10 repelling beads joined by 11 springs

Classical beads a to j move in a plane. Each of the springs ab, bc, bj, cd, ce, ef, ej, fg, fh, hi, hj has the energy r²/2, and each of the 45 pairs of beads adds 1/r, r being their distance. Springs can cross. Enclose the lowest energy E₀.

Bounds are rounded outwards (lower ones down, upper ones up), the best c down, and energies in other dimensions up. Gaps come from the printed bounds.

For any w > 0, 1/r ≥ m(w) − wr²/2 with m = (3/2)w^(1/3), and equality at w = 1/r³. Giving each pair a weight w leaves Σ m(w) plus a quadratic form in the positions, with the matrix Ω = L − L(w), where L is the springs' graph Laplacian and L(w) that of the weights. So Ω ⪰ 0 proves E₀ ≥ Σ m(w).

Equal weights. The degrees are 1, 3, 3, 1, 3, 3, 1, 3, 1, 3, and det(λ − L) = λ(λ² − 3λ + 1)(λ² − 5λ + 3)(λ² − 5λ + 5)(λ³ − 9λ² + 21λ − 10). Its lowest nonzero root, 0.38197, must cover the eigenvalue 10w of L(w), so w = 0.03819 (rounded down) and E₀ ≥ 22.73.

Paths. There are 11, 14, 12, 6, 2 pairs at graph distances D = 1, 2, 3, 4, 5. Try w = c/D³. By Cauchy–Schwarz a pair's r² is at most D times the sum of r² along a shortest path, so it loads each spring there by c/D², shared equally among such paths. The loads, divided by c, are
bj ce ef hj: 1 + 3/4 + 4/9 + 3/16 + 1/25 = 2.4219
bc fh: 1 + 3/4 + (8/3)/9 + (4/3)/16 + (2/3)/25 = 2.1563
ab cd fg hi: 1 + 2/4 + 3/9 + 2/16 + 1/25 = 1.9983
ej: 1 + 2/4 + (8/3)/9 + (4/3)/16 + (2/3)/25 = 1.9063
Loads up to 1 keep Ω ⪰ 0, so c ≈ 0.4129. The unrounded c gives m ≈ 1.1170, 0.5585, 0.3723, 0.2792, 0.2234 and E₀ ≥ 26.69. Testing Ω directly allows c = 0.4939, for 28.33.

Free weights. E is convex in the Gram matrix of the beads, so its minimum in 9 dimensions is easy to find, and its unrounded distances give the best w, here rounded down.
pairs | D | r | w | m
ab cd fg hi | 1 | 1.269 | 0.489 | 1.1818
bc fh | 1 | 1.347 | 0.409 | 1.1134
bj ce ef hj | 1 | 1.425 | 0.345 | 1.0520
ej | 1 | 1.190 | 0.593 | 1.2602
ac bd fi gh | 2 | 2.407 | 0.0716 | 0.6229
aj de eg ij | 2 | 2.525 | 0.062 | 0.5937
be cj eh fj | 2 | 1.906 | 0.144 | 0.7862
bh cf | 2 | 2.846 | 0.0433 | 0.5267
ad gi | 3 | 3.108 | 0.0333 | 0.4826
ae dj ei gj | 3 | 3.174 | 0.0312 | 0.4722
ah bi cg df | 3 | 3.861 | 0.0173 | 0.3879
bf ch | 3 | 3.148 | 0.032 | 0.4762
af bg ci dh | 4 | 4.370 | 0.0119 | 0.3425
ai dg | 4 | 4.672 | 0.0098 | 0.3210
ag di | 5 | 5.612 | 0.00565 | 0.2672
Ω has the diagonal 0.268, 1.437, 1.437, 0.268, 1.243, 1.437, 0.268, 1.437, 0.268, 1.243, and exact elimination finds only the positive pivots 0.268, 0.463, 0.972, 0.07, 0.436, 0.740, 0.03, 0.06, 0.003. So E₀ ≥ 29.391. Weights of 14 digits (<0.01 s) give 29.409276, and with the best of 150 descents in 2D,
29.409276 ≤ E₀ ≤ 29.409277.

Relative to the upper bound, the gap is 23% with equal weights, 9.2% with paths, 3.7% with the best c and under 0.0001% with free weights. The relaxed optimum spans 2 dimensions (numerically), with Σx² = 29.9, 12.2 along its principal axes. In 1D the best found is 35.556.